Casimir bounds for V₉ as a triangle of triangles

All 9 sites are V⁴⁺ (s = 1/2). H = Σ J Sᵢ·Sⱼ over 12 bonds (model values, cm⁻¹):
J = 40 on 1–2, 1–3, 2–3, 4–5, 4–6, 5–6, 7–8, 7–9, 8–9
J = 20 on 1–9, 3–4, 6–7
Bound E₀, the lowest of its 512 energies, by splitting H into solvable pieces.

Bounds are rounded outwards (lower ones down, upper ones up). Gaps, the slack and its shares come from the printed numbers.

If H is a sum of pieces, E₀ is at least the sum of their lowest eigenvalues. S(A) sums the spins on the sites A, so S(A)² = Σ s(s+1) + 2Σ Sᵢ·Sⱼ. Two such spins of sizes a and b, coupled to c (written a ⊗ b → c), have S(A)·S(B) = [c(c+1) − a(a+1) − b(b+1)]/2. Images are under the 6 symmetries generated by (1 3)(4 9)(5 8)(6 7) and (1 4 7)(2 5 8)(3 6 9).

Minimizing each bond, E₀ ≥ −9×40×(1/2)×(1/2 + 1) − 3×20×(1/2)×(1/2 + 1) = −315. That would need S₁·S(2,3,9) = −3×0.75 = −2.25, below its minimum −1.25.

A star is a site with some of its neighbours. A linear program shares the couplings among stars:
  10 S₁·S(2,3,9) ≥ −10×(1/2)×(3/2 + 1) = −12.5; likewise S₃·S(1,2,4), S₄·S(3,5,6), S₆·S(4,5,7), S₇·S(6,8,9) and S₉·S(1,7,8)
  10 S₁·S(2,3) ≥ −10×(1/2)×(1 + 1) = −10; likewise S₃·S(1,2), S₄·S(5,6), S₆·S(4,5), S₇·S(8,9) and S₉·S(7,8)
  20 S₂·S(1,3) ≥ −20×(1/2)×(1 + 1) = −20; likewise S₅·S(4,6) and S₈·S(7,9)
Pairs in several pieces get their full J: 20 + 2×10 = 40 on 1–2; 4×10 = 40 on 1–3; 2×10 = 20 on 1–9 (and pairs equivalent by symmetry). So E₀ ≥ −6×12.5 − 6×10 − 3×20 = −195. No weights do better: ⟨Sᵢ·Sⱼ⟩ = −0.5 on 1–2, 1–3, 2–3, 4–5, 4–6, 5–6, 7–8, 7–9, 8–9; −0.25 on 1–9, 3–4, 6–7 obeys all such inequalities at this energy. But it makes S(1,2,3)² = 2.25 + 2×(−3×0.5) = −0.75, below its minimum 0.75.

Adding triangles:
  20 S(1,2,3)² ≥ 20×(1/2)×(3/2) = 15; likewise S(4,5,6)² and S(7,8,9)²
  20 S₁·S₉ ≥ −20×(1/2)×(1/2 + 1) = −15; likewise S₃·S₄ and S₆·S₇
Subtract the squares' s(s+1) terms, 180×0.75 = 135. So E₀ ≥ 3×15 − 3×15 − 135 = −135.

S(A)², S(B)² and S(A)·S(B) commute, so mixed pieces are solvable too, bonded or not:
  5 S(1,3)·S(2,4,9) + 6.25 S(1,3)² is least at 1 ⊗ 3/2 → 1/2: 5×(−2.5) + 6.25×2 = 0 [3 images]
  −5 S₁·S(7,8) + 1.25 S(7,8)² is least at 1/2 ⊗ 1 → 3/2: −5×0.5 + 1.25×2 = 0 [6 images]
  13.75 S(1,2,3)² ≥ 13.75×(1/2)×(3/2) = 10.3125; likewise S(4,5,6)² and S(7,8,9)²
  2.5 S(1,2,9)² ≥ 2.5×(1/2)×(3/2) = 1.875; likewise S(1,8,9)², S(2,3,4)², S(3,4,5)², S(5,6,7)² and S(6,7,8)²
Pairs in several pieces get their full J: 27.5 + 2×5 + 2.5 = 40 on 1–2; 27.5 + 12.5 = 40 on 1–3; 5 − 5 = 0 on 1–4, 1–8; 4×5 = 20 on 1–9 (and pairs equivalent by symmetry). Subtract the squares' s(s+1) terms, 221.25×0.75 = 165.9375. So E₀ ≥ 3×10.3125 + 6×1.875 − 165.9375 = −123.75.

Any state's mean energy bounds E₀ from above. A collinear state with 3, 6, 9 down frustrates 1–2, 4–5, 7–8 and gives −6×10 − 3×5 + 3×10 = −45. In a coupled state Sᵢ acts as gᵢS(A) (projection theorem), with g = 1 at first. Joining A to B adds the energy K times the product S(A)·S(B), where K = Σ J gᵢgⱼ over the bonds between them:
  Align S(1,8) to 1: g = 1/2.
  S₂ with S₃, 1/2 ⊗ 1/2 → 0: product (0 − 0.75 − 0.75)/2 = −0.75, K = 40, energy −30.
  S₄ with S₅, 1/2 ⊗ 1/2 → 0: product (0 − 0.75 − 0.75)/2 = −0.75, K = 40, energy −30.
  S(1,8) with S₉, 1 ⊗ 1/2 → 1/2: product (0.75 − 2 − 0.75)/2 = −1, K = 20×(1/2) + 40×(1/2) = 30, energy −30; g scales by (2 − 1)/0.75 = 4/3 and −1/3.
  S(1,8,9) with S₆, 1/2 ⊗ 1/2 → 1: product (2 − 0.75 − 0.75)/2 = 0.25, K = 0, energy 0; g scales by 1/2 and 1/2.
  S(1,6,8,9) with S₇, 1 ⊗ 1/2 → 1/2: product (0.75 − 2 − 0.75)/2 = −1, K = 20×(1/2) + 40×(1/3) + 40×(−1/6) = 50/3, energy −50/3.
So E₀ ≤ −3×30 − 50/3 = −320/3, with S = 1/2 carried by S(1,6,7,8,9).

method | certified E₀ | relative gap to −113.13
12 bonds | ≥ −315.00 | 178%
+ 27 stars | ≥ −195.00 | 72%
+ 3 triangles | ≥ −135.00 | 19%
18 pieces as above | ≥ −123.75 | 9.4%
SDP, ⟨O†O⟩ ≥ 0 for O linear in the spins (8 moments, <0.1 s) | ≥ −180.01 | 59%
SDP, O quadratic (80 moments, <0.1 s) | ≥ −116.70 | 3.2%
collinear | ≤ −45.00 | 60%
coupled | ≤ −106.66 | 5.7%
diagonalization (blocks ≤ 48, <0.1 s) | −113.14 to −113.13 | 0

Uncertified ⟨Sᵢ·Sⱼ⟩, averaged over images, in one of the degenerate ground states (coupled state in brackets): −0.348 (−0.389) on 1–2, −0.027 (0.056) on 1–3, −0.441 (−0.333) on 1–9. The last split's slack, −113.13 + 123.75 = 10.62, divides among its pieces by how far their means in that state (from unrounded correlations) exceed their minima:
piece | mean | minimum | share with images
5 S(1,3)·S(2,4,9) + 6.25 S(1,3)² | 1.19 | 0 | 34%
2.5 S(1,2,9)² | 2.285 | 1.875 | 23%
−5 S₁·S(7,8) + 1.25 S(7,8)² | 0.385 | 0 | 22%
13.75 S(1,2,3)² | 11.07 | 10.3125 | 21%

Diagonalization finds S = 1/2 for the ground state. It puts other total spins, led by 3/2, above −98.92, so at least 14.21 cm⁻¹ higher.